He⁺ in a spherical cavity with a harmonic potential: Temple and Lehmann bounds

In atomic units, H = −½∇² − 2/r + 0.03125r² acts in the 3D continuum region r < 2, with ψ = 0 at r = 2. Enclose E, the lowest level with ℓ = 0. Levels are counted within that sector.

Bounds, including intermediate ones, are rounded outwards (lower ones down, upper ones up). Gaps and percentages come from the printed numbers.

If E < ρ ≤ E₂, the second level, then (H − E)(H − ρ) ≥ 0. That gives Temple's E ≥ ⟨H⟩ − variance/(ρ − ⟨H⟩) whenever ⟨H⟩ < ρ. The term 0.03125r² is at least 0. Removing the wall at r = 2 lowers every level, to the Coulomb level n = 2, so E₂ ≥ −2²/(2·2²) = −0.5000. A share 0.64 of the kinetic energy holds −2/r above its level n = 1, −2/0.64. The other 0.36 sees the empty cavity, whose second level exceeds 4.934, so E₂ ≥ 0.36·4.934 − 2/0.64 ≥ −1.349. The tangent 2/r ≤ (1/8)/r² + 8 turns the empty cavity's Bessel order 1/2 into 0. That function's second positive zero exceeds 5.52, so E₂ ≥ 5.52²/8 − 8 ≥ −4.192. Take ρ = −0.5.

Put r = 2x and write the radial function as f(x). On 0 < x < 1,
  Hf = [−x f″ − 2f′ − (8 − x³)f]/(8x).
The measure is x² dx, and f needs f(1) = 0. The first four basis functions are
  f₁ = 1 − x,  Hf₁ = −(3/4)/x + 1 + (1/8)x² − (1/8)x³
  f₂ = x − x²,  Hf₂ = −(1/4)/x − 1/4 + x + (1/8)x³ − (1/8)x⁴
  f₃ = x² − x³,  Hf₃ = −3/4 + ½x + x² + (1/8)x⁴ − (1/8)x⁵
  f₄ = x³ − x⁴,  Hf₄ = −(3/2)x + (3/2)x² + x³ + (1/8)x⁵ − (1/8)x⁶
i, j | ⟨fᵢ, fⱼ⟩ | ⟨fᵢ, Hfⱼ⟩ | ⟨Hfᵢ, Hfⱼ⟩
1, 1 | 1/30 | −17/420 | 11681/80640
1, 2 | 1/60 | −79/6720 | 11803/161280
2, 2 | 1/105 | 1/2016 | 12217/221760
1, 3 | 1/105 | −37/10080 | 9841/221760
2, 3 | 1/168 | 67/20160 | 11327/221760
3, 3 | 1/252 | 139/27720 | 175013/2882880
1, 4 | 1/168 | −17/20160 | 16021/443520
2, 4 | 1/252 | 53/13860 | 100421/1921920
3, 4 | 1/360 | 571/110880 | 19639/288288
4, 4 | 1/495 | 3823/720720 | 6599/82368

Alone, f₁ has ⟨H⟩ = −17/14 ≈ −1.214 and variance 2.871. Subtracting 2.871/0.714 ≈ 4.02 gives E ≥ −5.24.
The 2×2 secular equation 5376ε² − 3104ε − 21443 = 0 has roots −1.7292 and 2.3067 (rounded up), so E ≤ −1.7292. Lehmann's vector, which maximizes the Temple bound, is near
  f = 3f₁ − 2f₂ = 3 − 5x + 2x²,
  Hf = −(7/4)/x + 7/2 − 2x + (3/8)x² − (5/8)x³ + (1/4)x⁴,
with ⟨H⟩ = −1115/696 ≈ −1.60 and variance 2.110. Subtracting 2.110/1.1 ≈ 1.92 gives E ≥ −3.52.
The 3×3 secular equation 50688ε³ − 449664ε² − 241212ε + 1497983 = 0 has roots −1.8927, 1.7281 and 9.0360 (rounded up), so E ≤ −1.8927. Lehmann's vector is near
  f = 6f₁ − 11f₂ + 6f₃ = 6 − 17x + 17x² − 6x³,
  Hf = −(7/4)/x + 17/4 − 8x + (27/4)x² − (17/8)x³ + (17/8)x⁴ − (3/4)x⁵,
with ⟨H⟩ = −40781/21648 ≈ −1.884 and variance 0.8505. Subtracting 0.8505/1.384 ≈ 0.615 gives E ≥ −2.499.
The 4×4 secular equation ε⁴ − 28.1660839ε³ + 154.523856ε² + 124.132527ε − 539.306021 ≈ 0 has roots −1.9138, 1.7276, 8.0238 and 20.329 (rounded up), so E ≤ −1.9138. Lehmann's vector is near
  f = 9f₁ − 24f₂ + 26f₃ − 10f₄ = 9 − 33x + 50x² − 36x³ + 10x⁴,
  Hf = −(3/4)/x − 9/2 + 4x + (97/8)x² − (113/8)x³ + (25/4)x⁴ − (9/2)x⁵ + (5/4)x⁶,
with ⟨H⟩ ≈ −1.91194 and variance 0.09108. Subtracting 0.09108/1.412 ≈ 0.06450 gives E ≥ −1.9765.

More polynomials close the gap, which is given relative to Δ = E₂ − E ≈ 3.64:
functions | Ritz upper | Temple with Ritz's vector | Lehmann lower | gap/Δ | seconds
1 | −1.2 | −5.3 | −5.3 | 1.1 | 0.001
2 | −1.7 | −3.9 | −3.5 | 0.49 | 0.002
3 | −1.89 | −2.51 | −2.48 | 0.16 | 0.002
4 | −1.913 | −1.996 | −1.973 | 0.016 | 0.004
6 | −1.91540 | −1.91565 | −1.91553 | 3.6e-5 | 0.006
8 | −1.915406344 | −1.915406516 | −1.915406411 | 1.8e-8 | 0.01

The lower bound that each floor gives, with four functions (the last is min Hψ/ψ for a polynomial with one node):
floor | ρ | Lehmann
free atom | −0.5 | −1.9729
shared kinetic energy | −1.349 | −2.0660
inverse-square tangent | −4.192 | no bound
local energy | 1.72 | −1.9186
At ρ = −0.5, raising the lower bound from −1.973 to −1.915406411 closes 96.0% of the 4-function gap.

Local-energy bounds on the lowest level at four values of ℓ:
ℓ | lower | upper
0 | −1.9155 | −1.9154
1 | 0.6145 | 0.6146
2 | 2.5370 | 2.5371
3 | 4.6311 | 4.6312
So E lies below every level of ℓ = 1, 2 and 3.